When does a Dirac level dive? Critical couplings of the softened and screened field (2 + r)/(2(1 + r)²) in two dimensions

In the continuum in two dimensions (ħ = c = 1, unit mass), the radial Dirac equations are G′ + κG/r = (1 + E − V)F and F′ − κF/r = (1 − E + V)G. Here V = −ζf, with f = (2 + r)/(2(1 + r)²). For κ = −1/2, 1/2 and −3/2, bound the ζ at which the lowest level reaches the lower continuum, E = −1. Errors are relative to that ζ.

Bounds are rounded outwards (lower ones down, upper ones up). Errors come from the printed numbers.

At E = −1, eliminating F leaves the form ∫[(G′ + κG/r)²/(ζf) + (2 − ζf)G²] dr, which is positive until the level dives. Completing the square with any y(r) gives ζ ≥ inf L, where L = (2 + y′ − 2κy/r)/((1 + y²)f). Setting the form to zero for a trial G, with averages in G², gives ζ ≤ (1 + √(1 + PK))/P, with P = ⟨f⟩ and K = ⟨(G′/G + κ/r)²/f⟩. From a simple start, and with coefficients from convex optimization, each step adds the term that does best and can be rounded and proved in interval arithmetic, with near ties going to the shorter formula. A few of the others, picked by rank, are compared with it, using unrounded and uncertified optima. The tables give L at a few radii, the lower bound's error, and the time to round and prove it. Errors are measured from the middle of a validated node count's interval.

Take κ = −1/2.
1. With y = 0.5, L = (2 + 0.5/r)/(1.25f) ≥ 4.24, tightest at r ≈ 0.38.
2. Adding e^(−r) removes 94% of the error. That gain would be 99.8% as large with 1/(2 + r) and 48% with 1/(0.2 + r). With y = 1.22 − 1.154e^(−r), y′ + y/r = 1.22/r + 1.154(r − 1)e^(−r)/r and L ≥ 5.257, tightest at r ≈ 0.19 and 0.96.
3. Adding r e^(−5r) removes 60% of the error. That gain would be 84% as large with r/√(0.04 + r²) and 34% with 1/(1 + r). With y = 1.253 − 1.253e^(−r) + 0.44r e^(−5r), y′ + y/r = 1.253/r + 1.253(r − 1)e^(−r)/r + 0.44(2 − 5r)e^(−5r) and L ≥ 5.299, tightest at r ≈ 0.25 and 1.1.
4. Adding r/(4 + r²) removes 28% of the error. That gain would be 40% as large with r/(1 + r) and 13% with e^(−50r). With y = 1.5 − 1.5e^(−r) + 0.36r e^(−5r) − 0.8r/(4 + r²), y′ + y/r = 1.5/r + 1.5(r − 1)e^(−r)/r + 0.36(2 − 5r)e^(−5r) − 6.4/(4 + r²)² and L ≥ 5.307, tightest at r ≈ 0.28 and 0.85.
A node count gives 5.3271 < ζ < 5.3272.
step | L(0.05) | L(0.21) | L(0.5) | L(1) | L(2) | error | time
1 | 10.33 | 4.64 | 4.32 | 5.33 | 8.10 | 20% | 10 ms
2 | 5.875 | 5.259 | 5.299 | 5.259 | 5.674 | 1.3% | 0.1 s
3 | 5.360 | 5.301 | 5.321 | 5.301 | 5.612 | 0.53% | 0.2 s
4 | 5.326 | 5.309 | 5.312 | 5.311 | 5.619 | 0.38% | 0.3 s
G = √r e^(−1.5r) has P ≈ 0.538130 and K = ⟨1.5²/f⟩ ≈ 4.73332, so ζ ≤ 5.359 (0.60%).

Take κ = 1/2.
1. With y = −0.5, L = (2 + 0.5/r)/(1.25f) ≥ 4.24, tightest at r ≈ 0.38.
2. Adding 1/√r removes 93% of the error. That gain would be 95% as large with 1/(0.2 + r). With y = 1.26 − 1.21/√r, y′ − y/r = −1.26/r + 1.815/r^(3/2) and L ≥ 6.77, tightest at r ≈ 0.20 and 0.90.
3. Adding r/(1 + r²) removes 63% of the error. That gain would be 95% as large with r e^(−r). With y = 1.83 − 1.422/√r − 0.63r/(1 + r²), y′ − y/r = −1.83/r + 2.133/r^(3/2) + 1.26r²/(1 + r²)² and L ≥ 6.888, tightest at r ≈ 0.15, 0.69 and 1.7.
A node count gives 6.9575 < ζ < 6.9576.
step | L(0.06) | L(0.25) | L(0.59) | L(1.2) | L(2) | error | time
1 | 9.02 | 4.44 | 4.45 | 5.85 | 8.10 | 39% | 10 ms
2 | 7.84 | 6.80 | 6.87 | 6.88 | 7.78 | 2.7% | 0.1 s
3 | 7.439 | 6.980 | 6.900 | 6.926 | 6.916 | 1.0% | 0.2 s
G = r^(3/2) e^(−2.2r) has P ≈ 0.435221 and K = ⟨(2/r − 2.2)²/f⟩ ≈ 7.19881, so ζ ≤ 6.969 (0.16%).

Take κ = −3/2.
1. With y = 0.6, L = (2 + 1.8/r)/(1.36f) ≥ 7.19, tightest at r ≈ 0.70.
2. Adding ln(1 + 2r) removes 98% of the error. That gain would be 99% as large with r/(2 + r). With y = 0.02 + 0.647 ln(1 + 2r), y′ + 3y/r = 0.06/r + 0.647(3 ln(1 + 2r)/r + 2/(1 + 2r)) and L ≥ 8.037, tightest at r ≈ 1.0.
3. Adding r e^(−0.5r) removes 85% of the error. That gain would be 97% as large with r/√(1 + r²). With y = 0.0185 + 0.756 ln(1 + 2r) − 0.1879r e^(−0.5r), y′ + 3y/r = 0.0555/r + 0.756(3 ln(1 + 2r)/r + 2/(1 + 2r)) + 0.09395(r − 8)e^(−0.5r) and L ≥ 8.0539, tightest at r ≈ 0.28 and 0.94.
A node count gives 8.05687 < ζ < 8.05688.
step | L(0.2) | L(0.45) | L(0.8) | L(1.3) | L(2) | error | time
1 | 10.59 | 7.57 | 7.23 | 7.98 | 9.60 | 11% | 10 ms
2 | 8.041 | 8.056 | 8.043 | 8.047 | 8.149 | 0.25% | 40 ms
3 | 8.0622 | 8.0571 | 8.0545 | 8.0567 | 8.0628 | 0.037% | 0.2 s
G = r^(3/2) e^(−2.1r) has P ≈ 0.423969 and K = ⟨2.1²/f⟩ ≈ 11.4592, so ζ ≤ 8.068 (0.14%).

The local and trial bounds alone prove that κ = −1/2 dives before κ = 1/2, and prove that κ = 1/2 dives before κ = −3/2.